Testing a local energy checked on a grid for a linear rotor in an axial field

(a) A linear rotor has H = L² + V with V = cos θ − 4 cos²θ, in units of its rotational constant. E₀ is its lowest energy. The ground state has no node, so work among functions of θ alone. Here ∇²ψ = ψ″ + ψ′ cot θ, with weight sin θ. With c = cos θ ∈ [−1, 1], V = c − 4c². Let C be the least value of Hξ/ξ at c = −1/2, 0 and 1/2, where ξ > 0 has −ξ′/ξ = (−2c/3 − 1/3) sin θ. Prove or refute the claim E₀ ≥ C.
(b) As in (a), with V = cos θ − 6 cos²θ (which becomes c − 6c²) and −ξ′/ξ = −(1/2) sin θ.
(c) As in (a), with V = cos θ − 16 cos²θ (which becomes c − 16c²) and −ξ′/ξ = −(2c/3) sin θ.

Bounds are rounded outwards (lower ones down, upper ones up), and in the proof C is rounded towards E₀. Gaps and percentages come from the rounded numbers as printed.

(a) The local energy is c − 4c² + (−2c² − 2c/3 + 2/3) − (−4c⁴/9 − 4c³/9 + c²/3 + 4c/9 + 1/9) = 4c⁴/9 + 4c³/9 − 19c²/3 − c/9 + 5/9, with the values
  c = −1/2: 1/36 − 1/18 − 19/12 + 1/18 + 5/9 = −1
  c = 0: 5/9
  c = 1/2: 1/36 + 1/18 − 19/12 − 1/18 + 5/9 = −1
so C = −1. But as c → −1 it tends to 4/9 − 4/9 − 19/3 + 1/9 + 5/9 = −17/3, which is lower, so Barta's inequality with ξ does not give C.

Take ψ = 1 − c, so that ψ′ = sin θ. Averaging over the normalized measure, ⟨cⁿ⁺²⟩/⟨cⁿ⟩ = (n + 1)/(n + 3) and odd moments vanish, so ⟨c²⟩ = 1/3 and ⟨c⁴⟩ = 1/5. Then
  norm = ⟨c² − 2c + 1⟩ = 1/3 + 1 = 4/3
  kinetic = ⟨−c² + 1⟩ = −1/3 + 1 = 2/3
  potential = ⟨−4c⁴ + 9c³ − 6c² + c⟩ = −4/5 − 2 = −14/5
and E₀ ≤ (2/3 − 14/5)/(4/3) = −8/5 = −1.6. That is less than C, so the claim is false.

A valid lower bound. For real W(θ), integrating ‖ψ′ + Wψ‖² by parts gives H = A†A + U, with A = d/dθ + W and U = V + div W − W², where div W = W′ + W cot θ. As A†A ≥ 0, E₀ ≥ inf U, and a number lies under U if the difference can be written with no negative term. With W = (bc + a) sin θ, U = b²c⁴ + 2abc³ + (a² − b² + 3b − 4)c² + (−2ab + 2a + 1)c − a² − b, and inf U is largest near a = −0.591 and b = 0.985. For W = (c − 1/2) sin θ,
  div W = 3c² − c − 1 and W² = −c⁴ + c³ + 3c²/4 − c + 1/4
  U = c⁴ − c³ − 7c²/4 + c − 5/4
  U + 9/4 = c⁴ − c³ − 7c²/4 + c + 1 = (c² − c/2 − 1)² ≥ 0
so E₀ ≥ −9/4 = −2.25.

So −2.25 ≤ E₀ ≤ −1.60, a gap of 21% of the zero-point energy (3.07). Numerically (uncertified) E₀ ≈ −1.929. On the same scale the lower bound misses it by 10%, and the upper by 11%. C = −1 lies above the numerical E₀ by 30% of that scale.

(b) The local energy is c − 6c² + (−c) − (1/4 − c²/4) = −23c²/4 − 1/4, with the values
  c = −1/2: −23/16 − 1/4 = −27/16
  c = 0: −1/4
  c = 1/2: −23/16 − 1/4 = −27/16
so C = −27/16 > −1.69. But as c → 1 it tends to −23/4 − 1/4 = −6, which is lower, so Barta's inequality with ξ does not give C.

Take ψ = 1 − c, so that ψ′ = sin θ. Averaging over the normalized measure, ⟨cⁿ⁺²⟩/⟨cⁿ⟩ = (n + 1)/(n + 3) and odd moments vanish, so ⟨c²⟩ = 1/3 and ⟨c⁴⟩ = 1/5. Then
  norm = ⟨c² − 2c + 1⟩ = 1/3 + 1 = 4/3
  kinetic = ⟨−c² + 1⟩ = −1/3 + 1 = 2/3
  potential = ⟨−6c⁴ + 13c³ − 8c² + c⟩ = −6/5 − 8/3 = −58/15
and E₀ ≤ (2/3 − 58/15)/(4/3) = −12/5 = −2.4. That is less than C, so the claim is false.

A valid lower bound. With W = (bc + a) sin θ, U = b²c⁴ + 2abc³ + (a² − b² + 3b − 6)c² + (−2ab + 2a + 1)c − a² − b, and inf U is largest near a = −0.616 and b = 1.39. For W = (3c/2 − 1/2) sin θ,
  div W = 9c²/2 − c − 3/2 and W² = −9c⁴/4 + 3c³/2 + 2c² − 3c/2 + 1/4
  U = 9c⁴/4 − 3c³/2 − 7c²/2 + 3c/2 − 7/4
  U + 57/16 = 9c⁴/4 − 3c³/2 − 7c²/2 + 3c/2 + 29/16 = (9/4)(c² − c/3 − 5/6)² + (1/4)(c + 1) ≥ 0
so E₀ ≥ −57/16 > −3.57.

So −3.57 ≤ E₀ ≤ −2.40, a gap of 30% of the zero-point energy (3.95). Numerically (uncertified) E₀ ≈ −3.046. On the same scale the lower bound misses it by 13%, and the upper by 16%. C ≈ −1.688 lies above the numerical E₀ by 34% of that scale.

(c) The local energy is c − 16c² + (2/3 − 2c²) − (4c²/9 − 4c⁴/9) = 4c⁴/9 − 166c²/9 + c + 2/3, with the values
  c = −1/2: 1/36 − 83/18 − 1/2 + 2/3 = −53/12
  c = 0: 2/3
  c = 1/2: 1/36 − 83/18 + 1/2 + 2/3 = −41/12
so C = −53/12 > −4.42. But as c → −1 it tends to 4/9 − 166/9 − 1 + 2/3 = −55/3, which is lower, so Barta's inequality with ξ does not give C.

Take ψ = 1 − 7c, so that ψ′ = 7 sin θ. Averaging over the normalized measure, ⟨cⁿ⁺²⟩/⟨cⁿ⟩ = (n + 1)/(n + 3) and odd moments vanish, so ⟨c²⟩ = 1/3 and ⟨c⁴⟩ = 1/5. Then
  norm = ⟨49c² − 14c + 1⟩ = 49/3 + 1 = 52/3
  kinetic = ⟨−49c² + 49⟩ = −49/3 + 49 = 98/3
  potential = ⟨−784c⁴ + 273c³ − 30c² + c⟩ = −784/5 − 10 = −834/5
and E₀ ≤ (98/3 − 834/5)/(52/3) = −503/65 < −7.73. That is less than C, so the claim is false.

A valid lower bound. With W = ac sin θ, U = a²c⁴ + (−a² + 3a − 16)c² + c − a, and inf U is largest near a = 3.46. For W = (7c/2) sin θ,
  div W = 21c²/2 − 7/2 and W² = 49c²/4 − 49c⁴/4
  U = 49c⁴/4 − 71c²/4 + c − 7/2
  U + 54/5 = 49c⁴/4 − 71c²/4 + c + 73/10 = (49/4)(c² − 3/4)² + (5/8)(c + 4/5)² + 3/320 ≥ 0
so E₀ ≥ −54/5 = −10.8.

So −10.80 ≤ E₀ ≤ −7.73, a gap of 43% of the zero-point energy (7.06). Numerically (uncertified) E₀ ≈ −9.943. On the same scale the lower bound misses it by 12%, and the upper by 31%. C ≈ −4.417 lies above the numerical E₀ by 78% of that scale.